Metropolis dynamics of the antiferromagnetic Ising chain in a field

Each site of an infinite chain has a spin + or −. A configuration's weight has a factor 1/3 for each pair of equal neighbours and 4 for each + spin. Each site flips at the rate min(1, new weight/old weight). Bound the generator's gap Δ in equilibrium.

All bounds are rounded outwards (lower ones down, upper ones up), and the certificate's g − Σa is rounded down. The percentage width comes from the printed bounds, as does the percentage after “at least”, which is rounded down.

Minus the generator is H = Σhᵢ, where hᵢ flips site i (the dot), and is a projector times the sum g of its two rates:
context | + → − | − → + | g
+·+ | 1 | 4/9 | 13/9
+·− −·+ | 1/4 | 1 | 5/4
−·− | 1/36 | 1 | 37/36

Path coupling gives Δ ≥ κ if a one-site difference between two copies always heals faster, by κ, than it spreads. It spreads to a neighbour at the difference of that neighbour's two flip rates. The worst contexts, one for each net rate:
context | healing rate | spreading rates at offsets −1,1 | net
−+·+− | 13/9 | 2/9, 2/9 | 1
++·−− | 5/4 | 3/4, 0 | 1/2
++·+− | 13/9 | 3/4, 2/9 | 17/36
++·++ | 13/9 | 3/4, 3/4 | −1/18
+−·−+ | 37/36 | 5/9, 5/9 | −1/12
So it fails.

On 2 free sites (in parentheses) between fixed ones, the nonzero blocks of H are
+(++,+−,−+,−−)+: [[72,−36,−36,0], [−16,25,0,−9], [−16,0,25,−9], [0,−36,−36,72]]/36, eigenvalues 0, 25/36, 2, 97/36
+(++,+−,−+,−−)− (and 1 more with this spectrum): [[45,−9,−36,0], [−36,45,0,−9], [−16,0,17,−1], [0,−36,−36,72]]/36, characteristic polynomial x(576x³ − 2864x² + 4444x − 2109), eigenvalues 0, 0.914, 1.70, 2.36
−(++,+−,−+,−−)−: [[18,−9,−9,0], [−36,37,0,−1], [−36,0,37,−1], [0,−36,−36,72]]/36, characteristic polynomial x(36x − 37)(72x² − 254x + 217), eigenvalues 0, 37/36, (127 − √505)/72, (127 + √505)/72

On 3 free sites, the nonzero blocks of H are
+(+++,++−,+−+,+−−,−++,−+−,−−+,−−−)+: [[108,−36,−36,0,−36,0,0,0], [−16,61,0,−9,0,−36,0,0], [−16,0,34,−9,0,0,−9,0], [0,−36,−36,81,0,0,0,−9], [−16,0,0,0,61,−36,−9,0], [0,−16,0,0,−16,33,0,−1], [0,0,−36,0,−36,0,81,−9], [0,0,0,−36,0,−36,−36,108]]/36, eigenvalues 0, 0.569, (71 − 2√106)/36, 1.93, 2.07, …
+(+++,++−,+−+,+−−,−++,−+−,−−+,−−−)− (and 1 more with this spectrum): [[81,−9,−36,0,−36,0,0,0], [−36,81,0,−9,0,−36,0,0], [−16,0,26,−1,0,0,−9,0], [0,−36,−36,81,0,0,0,−9], [−16,0,0,0,34,−9,−9,0], [0,−16,0,0,−36,53,0,−1], [0,0,−36,0,−36,0,73,−1], [0,0,0,−36,0,−36,−36,108]]/36, eigenvalues 0, 0.634, 1.25, 1.95, 2.02, …
−(+++,++−,+−+,+−−,−++,−+−,−−+,−−−)−: [[54,−9,−36,0,−9,0,0,0], [−36,54,0,−9,0,−9,0,0], [−16,0,18,−1,0,0,−1,0], [0,−36,−36,73,0,0,0,−1], [−36,0,0,0,54,−9,−9,0], [0,−36,0,0,−36,73,0,−1], [0,0,−36,0,−36,0,73,−1], [0,0,0,−36,0,−36,−36,108]]/36, eigenvalues 0, 0.785, 1.20, 1.80, 2.06, …

A short certificate, checked exactly, is M = {h₁,h₂} + ΣᵢΣ_P aᵢ(P) g(P) Pᵢ ≥ 0, where h = Σg(P) P, with one projector P for each context:
context | g | a₁, a₂ | g − Σa
+·+ | 13/9 | 0.6, 0.62 | 0.224
+·− | 5/4 | 0.8, 0.23 | 0.22
−·+ | 5/4 | 0.2, 0.83 | 0.22
−·− | 37/36 | 0.4, 0.4 | 0.227
The anticommutators have total weight 1 at distance 1, as in H², and farther terms commute and have products ≥ 0. So the translates of M add up to at most H² − 0.22H, and Δ ≥ 0.22.

The transfer matrix on +, − is [[4,3], [12,1]]/3. From 9x² − 15x − 32 = 0 its top eigenvalue is (5 + 3√17)/6, with left vector (1, 0.3904) and right (1, 1.562). Unrounded, these give P(++) = 0.286, P(+−) = 0.335, P(−+) = 0.335, P(−−) = 0.044.

Upper bounds. A test function Σₓe^(ikx)uₓ gives Δ ≤ f/S, its Dirichlet form over its variance, per site. Below, [w] is 1 where the string w occurs and 0 elsewhere. For u = spin at k = π, f sums probability × rate × |change|² over one direction of each move that contributes: +(−→+)+ 0.2965 × 4/9 × 4; +(−→+)− 0.03859 × 1 × 4; −(−→+) 0.04361 × 1 × 4. S is the Fourier sum of the covariances at all distances, and both come from unrounded values. The best few distinct bounds from each length of string, with k the best multiple of π/2 or π/3 for each u:
u | mean | covariance at distance 0, 1, … | k | S | f | Δ ≤
spin | 0.243 | 0.941, −0.399, 0.169 | π | 2.33 | 0.856 | 0.368
[++] | 0.286 | 0.204, 0.0499, −0.0212 | 2π/3 | 0.194 | 0.209 | 1.08
[+−] | 0.335 | 0.223, −0.112, 0.0476 | π | 0.6130 | 0.2912 | 0.476
[+−+] | 0.297 | 0.209, −0.0879, 0.0536 | π | 0.5707 | 0.2168 | 0.380
[−+−] | 0.181 | 0.148, −0.0327, 0.0536 | π | 0.400 | 0.266 | 0.665
[+−+−] | 0.160 | 0.134, −0.0256, 0.0508, −0.0256 | π | 0.3759 | 0.2674 | 0.712
Optimizing u on 2, 3, 4, 7, 9 sites (2, 4, 8, 64, 256 parameters, 0.3 s) gives Δ ≤ 0.3677, 0.358217, 0.358158, 0.358152, 0.358152 at k = π.

Lower bounds. Let εₘ be the least nonzero level of m consecutive terms with the worst fixed boundary. Terms more than 1 apart commute, so their products are ≥ 0, and ‖h‖ ≤ 13/9. Squaring the block and adding its translates, as Knabe did, then gives Δ ≥ (mεₘ − 13/9)/(m − 1). Gosset and Mozgunov's weights j(m + 1 − j) on the terms give (75/77)(ε₈ − 13/135) at m = 8. More flexibly, a semidefinite program makes Σᵢⱼhᵢhⱼ/(m − |i − j|) − γΣhᵢ/m + Y⊗1 − 1⊗Y ≥ 0 on the block, where Y acts on the excited states of m − 1 terms, within each class of strings that they connect. Over all translates Y cancels and only distant products are missing, so H² ≥ γH and Δ ≥ γ.
m | largest matrix | εₘ ≥ | that boundary | Knabe | Gosset–Mozgunov | unknowns in Y | γ | seconds
2 | 4 | 25/36 | +…+ | none | none | 4 | 0.229 | 0.01
3 | 8 | 0.5689 | +…+ | 0.131 | 0.188 | 24 | 0.339 | 0.02
4 | 16 | 0.4982 | +…+ | 0.182 | 0.249 | 112 | 0.35766 | 0.03
5 | 32 | 0.4606 | +…+ | 0.214 | 0.278 | 480 | 0.35801 | 0.1
6 | 64 | 0.4351 | +…+ | 0.233 | 0.290 | 1984 | 0.358104 | 2
7 | 128 | 0.4186 | +…+ | 0.247 | 0.298 | 8064 | 0.358139 | 81
8 | 256 | 0.4066 | +…+ | 0.258 | 0.302 | – | not run | 0.2

What mattered at m = 6. Each version of that inequality is limited by a worst block state (uncertified), whose products at distance 0, 1, … add up to about the best γ, in units of its energy. With Y = 0 it has 7, 18, 25, 25, 18, 7% of its energy on successive terms, whereas Y forces equal shares.
version | % of its energy in the leading contexts | products by distance | γ
Y = 0 | +·+: 57, +·−: 20, −·+: 20, −·−: 3 | 1.356, −1.130, 0.034, 0.0002, ≈0, ≈0 | 0.258
no products beyond distance 1 | +·+: 54, +·−: 21, −·+: 21, −·−: 4 | 1.345, −1.043 | 0.302
full | +·+: 57, +·−: 20, −·+: 20, −·−: 3 | 1.353, −1.024, 0.029, 0.0001, ≈0, ≈0 | 0.358104

So 0.358139 ≤ Δ ≤ 0.358152, a width of 0.0036% of the upper bound. The level ε₈ exceeds Δ by at least 13%.